Casimir bounds for Fe₈ as a ring of 8 with third-neighbour bonds

All 8 sites are Fe³⁺ (s = 5/2). H = Σ J Sᵢ·Sⱼ over 16 bonds (model values, cm⁻¹):
J = 50 on 1–2, 1–8, 2–3, 3–4, 4–5, 5–6, 6–7, 7–8
J = 10 on 1–4, 1–6, 2–5, 2–7, 3–6, 3–8, 4–7, 5–8
Bound E₀, the lowest of its 1,679,616 energies, by splitting H into solvable pieces.

Bounds are rounded outwards (lower ones down, upper ones up). Gaps, the slack and its shares come from the printed numbers.

If H is a sum of pieces, E₀ is at least the sum of their lowest eigenvalues. S(A) sums the spins on the sites A, so S(A)² = Σ s(s+1) + 2Σ Sᵢ·Sⱼ. Two such spins of sizes a and b, coupled to c (written a ⊗ b → c), have S(A)·S(B) = [c(c+1) − a(a+1) − b(b+1)]/2. Images are under the 16 symmetries generated by (2 8)(3 7)(4 6) and (1 2 3 4 5 6 7 8).

Minimizing each bond, E₀ ≥ −8×50×(5/2)×(5/2 + 1) − 8×10×(5/2)×(5/2 + 1) = −4200. That would need S₁·S(2,4,6,8) = −4×8.75 = −35, below its minimum −27.5.

A star is a site with some of its neighbours. A linear program shares the couplings among stars:
  5 S₁·S(2,4,6,8) ≥ −5×(5/2)×(10 + 1) = −137.5 [8 images]
  20 S₁·S(2,8) ≥ −20×(5/2)×(5 + 1) = −300 [8 images]
Pairs in several pieces get their full J: 2×20 + 2×5 = 50 on 1–2; 2×5 = 10 on 1–4 (and pairs equivalent by symmetry). So E₀ ≥ −8×137.5 − 8×300 = −3500. Bicliques such as S(1,3,5,7)·S(2,4,6,8) gain nothing.

Any state's mean energy bounds E₀ from above. A collinear state with 2, 4, 6, 8 down satisfies every bond and gives −8×312.5 − 8×62.5 = −3000. In a coupled state Sᵢ acts as gᵢS(A) (projection theorem), with g = 1 at first. Joining A to B adds the energy K times the product S(A)·S(B), where K = Σ J gᵢgⱼ over the bonds between them:
  Align S(1,3,5,7) to 10: g = 1/4.
  Align S(2,4,6,8) to 10: g = 1/4.
  S(1,3,5,7) with S(2,4,6,8), 10 ⊗ 10 → 0: product (0 − 110 − 110)/2 = −110, K = 8×50×(1/4)×(1/4) + 8×10×(1/4)×(1/4) = 30, energy −3300.
So E₀ ≤ −3300, with S = 0.

method | certified E₀ | relative gap to −3377.3
16 bonds | ≥ −4200.0 | 24%
+ 88 stars | ≥ −3500.0 | 3.6%
+ 121 bicliques | ≥ −3500.0 | 3.6%
+ mixtures of S(A)², S(B)², S(A)·S(B) (<0.1 s) | ≥ −3500.0 | 3.6%
SDP, ⟨O†O⟩ ≥ 0 for O linear in the spins (4 moments, <0.1 s) | ≥ −4200.1 | 24%
SDP, O quadratic (42 moments, <0.1 s) | ≥ −3381.2 | 0.12%
collinear | ≤ −3000.0 | 11%
coupled | ≤ −3300.0 | 2.3%
matrix-product state (80 multiplets kept, S = 0, 0.6 s) | ≤ −3377.3 | 0

Uncertified ⟨Sᵢ·Sⱼ⟩, averaged over images, in the matrix-product state (coupled state in brackets): −7.21 (−6.88) on 1–2, −6.19 (−6.88) on 1–4. The last split's slack, −3377.3 + 3500 = 122.7, divides among its pieces by how far their means in that state (from unrounded correlations) exceed their minima:
piece | mean | minimum | share with images
20 S₁·S(2,8) | −288.2 | −300 | 77%
5 S₁·S(2,4,6,8) | −133.95 | −137.5 | 23%